Temple and Schur bounds for Cr₃ as a triangle

All 3 sites are Cr³⁺ (s = 3/2). H = Σ J Sᵢ·Sⱼ over 3 bonds (model values, cm⁻¹):
J = 10 on 1–3
J = 9 on 1–2
J = 7 on 2–3
Bound E(S), the lowest energy of total spin S, and find the ground state's spin.

Bounds are rounded outwards (lower ones down, upper ones up), and the terms of Schur's sum are rounded up. Errors and differences come from the printed numbers.

With S(…) summing spins, H is H₀ = 7 S₂·S₃ + 9 S₁·S(2,3) plus V = S₁·S₃. If S(2,3) has spin a, H₀ has Kambe's levels ε = −a(a+1) + 4.5 S(S+1) − 43.125. Also S₁·S₃ ≥ −(3/2)×(3/2 + 1) = −3.75.

By Weyl, a sector's nth level is at least its nth ε − 3.75; ρ is this bound for n = 2. Its first Kambe state has ⟨H⟩ = η ≥ E, where each bond of V adds J × projection factors × the dot product of the groups it joins. V's squared elements w to other states follow from 6j symbols, and only nonzero ones are listed. Temple gives E ≥ η − Σw/(ρ − η) if η < ρ. The Schur complement gives E ≥ L if L < ρ and Σ w/(ε − 3.75 − L) ≤ η − L.

S = 3/2, 4 multiplets: a = 3 at ε = −38.25, 2 at −32.25, 1 at −28.25, 0 at −26.25.
  η = −38.25 + 1×(1/2)×(−6) = −41.25, and ρ = −36.
  To a = 2 at −32.25: w = 63/80 = 0.7875
  Temple: E ≥ −41.25 − 0.7875/5.25 ≥ −41.400.
  Schur: L = −41.396 works, as 0.7875/5.396 ≤ 0.146 ≤ 0.146.

S = 1/2, 2 multiplets: a = 2 at ε = −45.75, 1 at −41.75.
  η = −45.75 + 1×(1/2)×(−9/2) = −48, and ρ = −45.5.
  To a = 1 at −41.75: w = 3/4 = 0.75
  Temple: E ≥ −48 − 0.75/2.5 ≥ −48.300.
  Schur: L = −48.271 works, as 0.75/2.771 ≤ 0.2707 ≤ 0.271.

Diagonalization certifies −41.356260 ≤ E(3/2) ≤ −41.356259. Errors from that upper end, relative to η − E ≈ −41.25 + 41.356259 = 0.106259, with Schur and Ritz keeping the lowest Kambe states exactly:
  Weyl: ≥ −42 (606%)
  Temple: ≥ −41.400 (41%)
  1 state: ≥ −41.396 (37%), ≤ −41.25 (100%)
  2 states: ≥ −41.35714 (0.83%), ≤ −41.3535 (2.6%)
  3 states: ≥ −41.356284 (0.024%), ≤ −41.356192 (0.063%)
Second-order perturbation theory, −41.25 − 0.7875/6 ≈ −41.381, is too low by 23% of η − E.

For other spins Weyl gives E(5/2) ≥ −19.5 from a = 3, E(7/2) ≥ 12 from a = 3, E(9/2) ≥ 52.5 from a = 3. So S = 1/2 is lowest, by between −41.35626 + 48 = 6.64374 and −41.356259 + 48.271 = 6.914741 cm⁻¹.